Moment hierarchy for the spin-1/2 XXZ model in a field on the Shastry–Sutherland lattice with centred triangles, J = (1, 1, 1, 1), Δ = 1.5, h = 5

Spins 1/2 with Pauli matrices X, Y, Z sit on the infinite Shastry–Sutherland lattice with centred triangles. Its 2D cell has eight sites (A1 to A4, B1 to B4), and A2(0,−1) is A2 shifted by (0,−1) cells. Each cell's 22 bonds form four symmetry classes:
class 1, J₁ = 1: A1–A2, A1–A2(0,−1), A1–A3, A1–A3(1,0), A2–A4, A2–A4(1,0), A3–A4, A3–A4(0,−1) (making a connected net)
class 2, J₂ = 1: A1–A4, A2–A3(1,1) (making dimers)
class 3, J₃ = 1: A1–B3, A2–B1, A3–B2, A4–B4 (spokes, making dimers)
class 4, J₄ = 1: A1–B1, A1–B2, A2–B3(0,1), A2–B4(1,0), A3–B3(−1,0), A3–B4(0,−1), A4–B1, A4–B2 (spokes, making squares)
H = Σ J (XᵢXⱼ + YᵢYⱼ + Δ ZᵢZⱼ) − h Σ Zᵢ counts each bond once, with Δ = 1.5 and h = 5. Bound the ground-state energy per site, e.

Bounds and proved ranges are rounded outwards (lower ends down, upper ends up), and the levels in the term-by-term sum down. Gaps and percentages come from the printed numbers.

Let t₁, t₂, t₃, t₄ be the means of ⟨XX + YY⟩ over each class, z₁, z₂, z₃, z₄ those of ⟨ZZ⟩ over each class and m(A), m(B) those of ⟨Z⟩ over each letter's sites. Then e = t₁ + 0.25 t₂ + 0.5 t₃ + t₄ + 1.5 z₁ + 0.375 z₂ + 0.75 z₃ + 1.5 z₄ − 2.5 m(A) − 2.5 m(B). Averaged over spin rotations about z, a bond has ⟨XX⟩ = ⟨YY⟩ = t/2. Let each bond take the field 0.625 |J| from an A site and (5/3)|J| from a B site. One bond splits into blocks with ZZ = −1 and 1, with levels −3.5, 0.5, 0.25, 2.75 in classes 1 and 2; −1.5 ± √(2² + (25/24)²), −19/24, 91/24 in classes 3 and 4. Term by term, e ≥ −(5/4) × 3.5 − (3/2) × 3.7551 > −10.0077.

Any state bounds e from above. These repeat a unit along the given cell vectors, perhaps with commuting or disjoint gates on top, so that interval arithmetic can evaluate them on the infinite lattice.
optimized unit | repeated by | e ≤
eight unentangled spins | (1,0) (0,1) | −3.625 + 10⁻⁶
eight spins with 22 commuting gates exp(−iθSᶻSᶻ), one a bond, in local axes | (1,0) (0,1) | −4.0008
one 16-site cluster | (1,1) (1,−1) | −3.9035
one 16-site cluster joined by three 4-site and one 3-site gate | (1,0) (0,2) | −4.0104

The matrix ⟨P†Q⟩ over any list of operators is positive semidefinite in every state. A ground state averaged over symmetries keeps its energy, so entries can be equated under translations and 8 point operations, and many vanish or coincide by spin symmetries and time reversal. Optimizing over the remaining entries, or moments, is a semidefinite program, whose dual certificate is verified in interval arithmetic. Lists are centred on A1 and B1, with 1 included, and reach is the sum of an operator's sites' distances from the centre, in bonds. For example, with A1, A2, A4, B3 as sites 0 to 3, the matrix's real part includes
P \ Q | X₀ | X₁ | X₂ | iZ₀Y₂ | iZ₀Y₃
X₀ | 1 | (1/2)t₁ | (1/2)t₂ | (1/2)t₂ | (1/2)t₃
X₁ | (1/2)t₁ | 1 | (1/2)t₁ | 0 | 0
X₂ | (1/2)t₂ | (1/2)t₁ | 1 | −z₂ | 0
iZ₀Y₂ | (1/2)t₂ | 0 | −z₂ | 1 | ⟨Y₂Y₃⟩
iZ₀Y₃ | (1/2)t₃ | 0 | 0 | ⟨Y₂Y₃⟩ | 1

rung | operators added (how many at each centre) | moments | e ≥ | relative gap to −4.0104 | seconds
1 | X, Y, Z to reach 1 (27+12); H's own bond strings to reach 1 (24+9) | 73 | −4.2966 | 7.1% | <0.1
2 | X, Y, Z to reach 3 (171+123); H's own bond strings to reach 2 (51+18) | 822 | −4.2961 | 7.1% | 1
3 | other Pauli strings on bonds to reach 2 (102+36) | 1384 | −4.1511 | 3.5% | 3
4 | H's own bond strings to reach 4 (192+108); other Pauli strings on bonds to reach 4 (384+216) | 4443 | −4.1268 | 2.9% | 45

Starting from rung 3's −4.1511, each group of operators is either dropped or extended by one shell, and the extensions' gains were used to choose rung 4:
operators | e ≥ if dropped | next reach (how many) | moments | e ≥ if extended
X, Y, Z | −4.3058 | 4 (291+228) | 2067 | −4.1454
H's own bond strings | −4.1557 | 3 (120+63) | 2131 | −4.1425
other Pauli strings on bonds | −4.2961 | 3 (240+126) | 2249 | −4.1330
Dropping X, Y, Z costs most, 0.1547 or 110% of that rung's gap. Of the extensions that were run, that of other Pauli strings on bonds gains most, 0.0181 or 13% of that rung's gap.

Rung 4 raises the −10.0077 found by hand to −4.1268, with a separate certificate that isn't printed. So −4.1268 ≤ e ≤ −4.0104, which is 0.3854 to 0.5018 below the unentangled state's −3.625. Diagonalizing 16 sites with periods (1,1) (1,−1) gives an uncertified −4.0997. Minimizing and maximizing a mean under rung 3 and e ≤ −4.0104 bounds it too.
symmetry-averaged mean | rung 4, uncertified | best trial state | proved range
t₁ | −0.644 | −0.405 | −1.073 to −0.214
t₂ | 0.146 | 0.109 | −0.717 to 0.962
t₃ | −0.131 | −0.226 | not run
t₄ | −0.212 | −0.160 | not run
z₁ | −0.606 | −0.781 | not run
z₂ | 0.323 | 0.741 | not run
z₃ | 0.005 | 0.004 | not run
z₄ | −0.008 | 0.021 | not run
m(A) | 0.027 | 0.041 | not run
m(B) | 0.952 | 0.959 | ≥ 0.745
XX on A1–B4(1,−1) (2 steps) | 0.083 | not run | −0.186 to 0.360
XX on A1–B1(0,−1) (2 steps) | 0.002 | not run | −0.237 to 0.236
XX on A1–B1(1,0) (3 steps) | −0.039 | not run | −0.275 to 0.218
XX on A1–B1(−1,0) (3 steps) | −0.022 | not run | not run
XX on A1–B3(1,1) (4 steps) | 0.024 | not run | not run

At other values of h, rung 3 and a state with commuting gates, its repeating unit and angles chosen afresh for each row, give these bounds, beside some of the rung's uncertified means:
h | e ≥ | e ≤ | relative gap | m(A) | m(B) | XX on A1–B4(1,−1)
2 | −2.9293 | −2.5506 | 15% | −0.12 | 0.73 | 0.13
3 | −3.2770 | −3.0044 | 9.1% | −0.09 | 0.86 | 0.12
4 | −3.6900 | −3.5026 | 5.4% | −0.03 | 0.91 | 0.11
6 | −4.6547 | −4.4992 | 3.5% | 0.09 | 0.96 | 0.08
7 | −5.1978 | −4.9976 | 4.0% | 0.15 | 0.97 | 0.07
9 | −6.4006 | −6.1670 | 3.8% | 0.29 | 0.99 | 0.06